Order of two Bloch levels at Γ in an orthorhombic lattice with space group Pmn2₁

A particle in the infinite continuum has H = −∇² + V, with

V = −0.4 C₁ + 0.4 C₂ + 0.4 C₃ − 0.4 C₄
C₁ = cos y
C₂ = cos x sin y
C₃ = cos x sin z
C₄ = sin y cos z

The coordinates are the phases bᵢ·r of the cell's reciprocal basis, so ∇² = ∂x² + 1.5∂y² + 2∂z², with energies in units of ħ²b₁²/2m. Reciprocal vectors G = (h, j, l) have integer entries, and |G|² = h² + 1.5j² + 2l².

At Bloch vector k = (0, 0, 0), sector A is even under (x, y, z) → (−x, y, z), and odd under (−x + π, −y, z + π). Sector B is even under (−x + π, −y, z + π), and odd under (−x, y, z). Bound their lowest levels, E_A and E_B, and Δ = E_B − E_A.

Bounds are rounded outwards (lower ones down, upper ones up). Percentages and bounds on Δ come from the printed numbers.

Term by term V ≥ −(0.4×1 + 0.4×1 + 0.4×1 + 0.4×1) = −1.6, and subdividing the cell proves V ≥ v = −1.08.

Sector A has symmetrized waves of kinetic energy 1, 1.5, 2, …, of which twelve are needed.

function | kinetic energy t | mean square
f₁ = cos x | 1 | 1/2
f₂ = sin y | 1.5 | 1/2
f₃ = cos z | 2 | 1/2
f₄ = sin z | 2 | 1/2
f₅ = cos x cos y | 2.5 | 1/4
f₆ = cos x sin y sin z | 4.5 | 1/8
f₇ = cos x sin y cos z | 4.5 | 1/8
f₈ = cos 2x sin y | 5.5 | 1/4
f₉ = cos 2x sin z | 6 | 1/4
f₁₀ = sin 2y | 6 | 1/2
f₁₁ = cos x cos 2y | 7 | 1/4
f₁₂ = cos 2y cos z | 8 | 1/4

C₁f₁ = f₅
C₂f₁ = (1/2) f₂ + (1/2) f₈
C₃f₁ = (1/2) f₄ + (1/2) f₉
C₄f₁ = f₇
Vf₁ = 0.2 f₂ + 0.2 f₄ − 0.4 f₅ − 0.4 f₇ + 0.2 f₈ + 0.2 f₉
C₁f₂ = (1/2) f₁₀
C₂f₂ = (1/2) f₁ − (1/2) f₁₁
C₃f₂ = f₆
C₄f₂ = (1/2) f₃ − (1/2) f₁₂
Vf₂ = 0.2 f₁ − 0.2 f₃ + 0.4 f₆ − 0.2 f₁₀ − 0.2 f₁₁ + 0.2 f₁₂

So f₁ has energy θ = 1, and squared couplings (after normalization) w₂ = 0.2² = 0.04, w₄ = 0.2² = 0.04, w₅ = 0.4²/2 = 0.08, w₇ = 0.4²/4 = 0.04, w₈ = 0.2²/2 = 0.02 and w₉ = 0.2²/2 = 0.02. Orthogonal to f₁ and f₂, H ≥ t + v ≥ 2 − 1.08 = 0.92. So E = 0.657 is a lower bound if the Schur complement of H − E on f₁ and f₂ is nonnegative. Each other function lowers that by at most the product of its couplings over t + v − E, which leaves 1/2 × [[a, b], [b, c]], with
a = 0.343 − 0.04/0.263 − 0.08/0.763 − 0.04/2.763 − 0.02/3.763 − 0.02/4.263 ≥ 0.0615
c = 0.843 − 0.04/0.263 − 0.04/2.763 − 0.04/4.263 − 0.02/5.263 − 0.02/6.263 ≥ 0.66
b = 0.2
As a > 0 and ac ≥ b², E_A ≥ 0.657. From above, f₁ + u f₂ has energy (1 + 0.4 u + 1.5 u²)/(1 + u²), and u = −0.35 gives E_A ≤ 0.930.

Sector B starts at t = 1, 2.5, 4.5, …, of which nine are needed.

function | t | mean square
g₁ = sin x | 1 | 1/2
g₂ = sin x cos y | 2.5 | 1/4
g₃ = sin x sin y cos z | 4.5 | 1/8
g₄ = sin 2x sin y | 5.5 | 1/4
g₅ = sin 2x sin z | 6 | 1/4
g₆ = sin x cos 2y | 7 | 1/4
g₇ = sin 2x cos y sin z | 7.5 | 1/8
g₈ = sin x sin 2y cos z | 9 | 1/8
g₉ = sin 2x sin 2y | 10 | 1/4

C₁g₁ = g₂
C₂g₁ = (1/2) g₄
C₃g₁ = (1/2) g₅
C₄g₁ = g₃
Vg₁ = −0.4 g₂ − 0.4 g₃ + 0.2 g₄ + 0.2 g₅
C₁g₂ = (1/2) g₁ + (1/2) g₆
C₂g₂ = (1/4) g₉
C₃g₂ = (1/2) g₇
C₄g₂ = (1/2) g₈
Vg₂ = −0.2 g₁ − 0.2 g₆ + 0.2 g₇ − 0.2 g₈ + 0.1 g₉

Here θ = 1, and w₂ = 0.4²/2 = 0.08, w₃ = 0.4²/4 = 0.04, w₄ = 0.2²/2 = 0.02 and w₅ = 0.2²/2 = 0.02. Keeping g₁ and g₂, with E = 0.921 below 4.5 − 1.08:
a = 0.079 − 0.04/2.499 − 0.02/3.499 − 0.02/3.999 ≥ 0.0522
c = 0.7895 − 0.02/4.999 − 0.01/5.499 − 0.01/6.999 − 0.005/7.999 ≥ 0.7816
b = −0.2
As a > 0 and ac ≥ b², E_B ≥ 0.921. From above, g₁ + u g₂ has energy (1 − 0.4 u + 1.25 u²)/(1 + 0.5 u²), and u = 0.26 gives E_B ≤ 0.949.

So far −0.009 ≤ Δ ≤ 0.292, which leaves the order open. Now let P project on a sector's n functions of least kinetic energy, listed above or not. Ritz's upper bound ignores the rest. Schur's lower bound keeps the couplings to them, but lowers V to −1.08 among them. Aronszajn's lowers W = V + 1.08 ≥ 0 to WP(PWP)⁻¹PW, and also bounds the second level, which Temple's inequality needs.

sector | n | Ritz (upper) | Schur | Aronszajn | Temple | (upper − best lower)/splitting | time
A | 1 | 1.00 | 0.33 | 0.38 | no bound | 605% | 5 ms
A | 4 | 0.90 | 0.75 | 0.77 | 0.57 | 127% | 5 ms
A | 9 | 0.837 | 0.824 | 0.824 | 0.756 | 13% | 5 ms
A | 23 | 0.82665 | 0.82641 | 0.82641 | 0.82361 | 0.23% | 6 ms
A | 52 | 0.82643926 | 0.82643898 | 0.82643899 | 0.82643167 | 0.00026% | 10 ms
B | 1 | 1.00 | 0.83 | 0.85 | 0.73 | 146% | 4 ms
B | 4 | 0.938 | 0.926 | 0.926 | 0.911 | 12% | 4 ms
B | 10 | 0.92922 | 0.92891 | 0.92891 | 0.92779 | 0.30% | 5 ms
B | 23 | 0.928963 | 0.928951 | 0.928951 | 0.928873 | 0.012% | 6 ms
B | 52 | 0.92895197 | 0.92895194 | 0.92895194 | 0.92895165 | 2.9×10⁻⁵% | 10 ms

Hence 0.10251268 ≤ Δ ≤ 0.10251298, and A is lower. Among all the levels at this k (uncertified), E_A is band 2 and E_B is band 3.

First-order perturbation theory gives Δ = 0, missing the splitting. Second order gives 1 − 0.04/0.5 − 0.04/1 − 0.08/1.5 − 0.04/3.5 − 0.02/4.5 − 0.02/5 ≈ 0.8068 for A, which is provably too low, by about 19% of |Δ|. For B it gives 1 − 0.08/1.5 − 0.04/3.5 − 0.02/4.5 − 0.02/5 ≈ 0.9268, which is provably too low, by about 2.1% of |Δ|.

Against E_A ≈ 0.82644, at n = 9 the Ritz value, 0.83615, is 0.00971 too high and the Schur bound, 0.82404, is 0.00240 too low. The omitted part of the state has mean kinetic energy 5.9 and mean potential −0.1 (uncertified), where the bound assumes −1.08. Giving every omitted function the least of their kinetic energies, 5.5, makes the Schur bound 0.82237, which multiplies its error by 1.7. Using the floor −1.6 instead makes the Schur bound 0.82222, which multiplies its error by 1.8.